Charge transfer with three strictly correlated electrons on 9 sites of a simple cubic lattice

A finite lattice model has three electrons, at most one per site. The sites are A (1,1,0), B (0,0,1), C (1,0,1), D (1,1,1), E (4,0,0), F (3,1,0), G (4,0,1), H (4,1,1), J (3,3,1). The Coulomb pair energy 120/r is rounded to w = 120, 85, 69, 60, 54, 49, 42, 40, 38, 36, 33, 30, 29, 28 at squared distances r² = 1, 2, 3, 4, 5, 6, 8, 9, 10, 11, 13, 16, 17, 18. For 0 ≤ x ≤ 0.7 the mean occupations are ρ = A 0.3, B 0.3, C 0.3, D 0.7 − x, E 0.2, F 0.1 + x, G 0.8 − x, H 0.3, J x. A plan is a mixture of configurations (lists of occupied sites) with these means, and V(x) is the least mean repulsion of any plan.

The pair energies are
   B   C   D  E  F   G   H  J
A 69  85 120 38 60  36  38 40
B    120  85 29 36  30  29 28
C        120 38 49  40  38 33
D            36 54  38  40 42
E               85 120  85 36
F                   69  85 54
G                      120 38
H                          54

Lower bounds. For a potential u on the sites, let c be the least of repulsion minus summed u over the 84 configurations. Averaging over a plan gives V(x) ≥ c + Σ u_i ρ_i(x), a line of slope u_F + u_J − u_D − u_G. Each u below is optimal at the stated x, and a configuration that attains c is in brackets.
1. At x = 0, u = (50, 39, 65, 68, 47, 47, 84, 84, 0) has c = 135 − 173 = −38 (ABG) and Σuρ = 200.3 − 105x, so V ≥ 162.3 − 105x.
2. At x = 0.7, u = (33, 0, 18, 29, 43, 80, 43, 61, 29) has c = 114 − 105 = 9 (AEJ) and Σuρ = 104.9 + 37x, so V ≥ 113.9 + 37x.
3. Lines 1 and 2 cross at x ≈ 0.34, where u = (30, 8, 27, 34, 14, 43, 18, 32, 0) has c = 136 − 70 = 66 (ABH) and Σuρ = 74.4 − 9x, so V ≥ 140.4 − 9x.
4. Lines 1 and 3 cross at x ≈ 0.23, where u = (49, 39, 64, 67, 46, 47, 50, 51, 0) has c = 135 − 138 = −3 (ABG) and Σuρ = 161.7 − 70x, so V ≥ 158.7 − 70x.
5. Lines 2 and 3 cross at x ≈ 0.58, where u = (33, 7, 26, 33, 18, 47, 18, 33, 0) has c = 136 − 73 = 63 (ABH) and Σuρ = 75.5 − 4x, so V ≥ 138.5 − 4x.
6. Lines 1 and 4 cross at x ≈ 0.10, where u = (50, 39, 65, 68, 47, 47, 51, 51, 0) has c = 135 − 140 = −5 (ABG) and Σuρ = 164 − 72x, so V ≥ 159 − 72x.
7. Lines 3 and 5 cross at x = 0.38, where u = (30, 7, 26, 33, 15, 44, 18, 33, 0) has c = 136 − 70 = 66 (ABH) and Σuρ = 73.7 − 7x, so V ≥ 139.7 − 7x.

Upper bounds. At both ends, and wherever the highest line changes, a plan attains it:
x = 0: 0.3 ACG + 0.3 BDG + 0.2 DEH + 0.1 DFG + 0.1 DGH costs 0.3·161 + 0.3·153 + 0.2·161 + 0.1·161 + 0.1·198 = 162.3.
Lines 1 and 6, x = 3.3/33 = 0.1: 0.2 BDG + 0.2 DEH + 0.2 DFG + 0.1 ABG + 0.1 ACG + 0.1 ACH + 0.1 CGJ costs 0.2·153 + 0.2·161 + 0.2·161 + 0.1·135 + 0.1·161 + 0.1·161 + 0.1·111 = 151.8.
Lines 6 and 4, x = 0.3/2 = 0.15: 0.25 DFG + 0.15 ABG + 0.15 ACH + 0.15 BDG + 0.15 DEH + 0.1 CGJ + 0.05 CEJ costs 0.25·161 + 0.15·135 + 0.15·161 + 0.15·153 + 0.15·161 + 0.1·111 + 0.05·107 = 148.2.
Lines 4 and 3, x = 18.3/61 = 0.3: 0.4 DFG + 0.3 ABH + 0.2 CEJ + 0.1 CGJ costs 0.4·161 + 0.3·136 + 0.2·107 + 0.1·111 = 137.7.
Lines 3 and 7, x = 0.7/2 = 0.35: 0.35 DFG + 0.25 ABH + 0.2 CEJ + 0.05 AGJ + 0.05 BFG + 0.05 CFJ + 0.05 CHJ costs 0.35·161 + 0.25·136 + 0.2·107 + 0.05·114 + 0.05·135 + 0.05·136 + 0.05·125 = 137.25.
Lines 7 and 5, x = 1.2/3 = 0.4: 0.3 DFG + 0.2 ABH + 0.2 CEJ + 0.1 AGJ + 0.1 BFH + 0.1 CFJ costs 0.3·161 + 0.2·136 + 0.2·107 + 0.1·114 + 0.1·150 + 0.1·136 = 136.9.
Lines 5 and 2, x = 24.6/41 = 0.6: 0.3 BFH + 0.3 CFJ + 0.2 AEJ + 0.1 AGJ + 0.1 DFG costs 0.3·150 + 0.3·136 + 0.2·114 + 0.1·114 + 0.1·161 = 136.1.
x = 0.7: 0.3 CFJ + 0.2 AEJ + 0.2 BFH + 0.1 AFH + 0.1 BFJ + 0.1 FGJ costs 0.3·136 + 0.2·114 + 0.2·150 + 0.1·183 + 0.1·118 + 0.1·161 = 139.8.
Mixing neighbouring plans attains it in between, so V is exact throughout. Its greatest sag below its end-to-end chord is 14.96, and relative to that the largest gap was 72% with 2 lines, 29% with 3, 6.6% with 4, 0.63% with 5 and 0.40% with 6.

At a kink two potentials are optimal, so their difference stops a combination of counts n from fluctuating:
x | slope | in every optimal plan
0.1 | −105 → −72 | n(GH) = 1
0.15 | −72 → −70 | n(BFHJ) = 1
0.3 | −70 → −9 | 32n(J) + 28n(F) + 13n(AH) + n(B) − n(D) − 5n(C) = 27, and also n(ACD) = 1
0.35 | −9 → −7 | 2n(EFH) + n(AGJ) = 3
0.4 | −7 → −4 | n(AEF) = 1
0.6 | −4 → 37 | 8n(F) + 4n(J) + 3n(H) − 25n(A) − 29n(D) − 32n(B) − 33n(C) = −21, and also n(AF) = 1
For any bias b between −70 and −9, V(x) − bx is least at x = 0.3.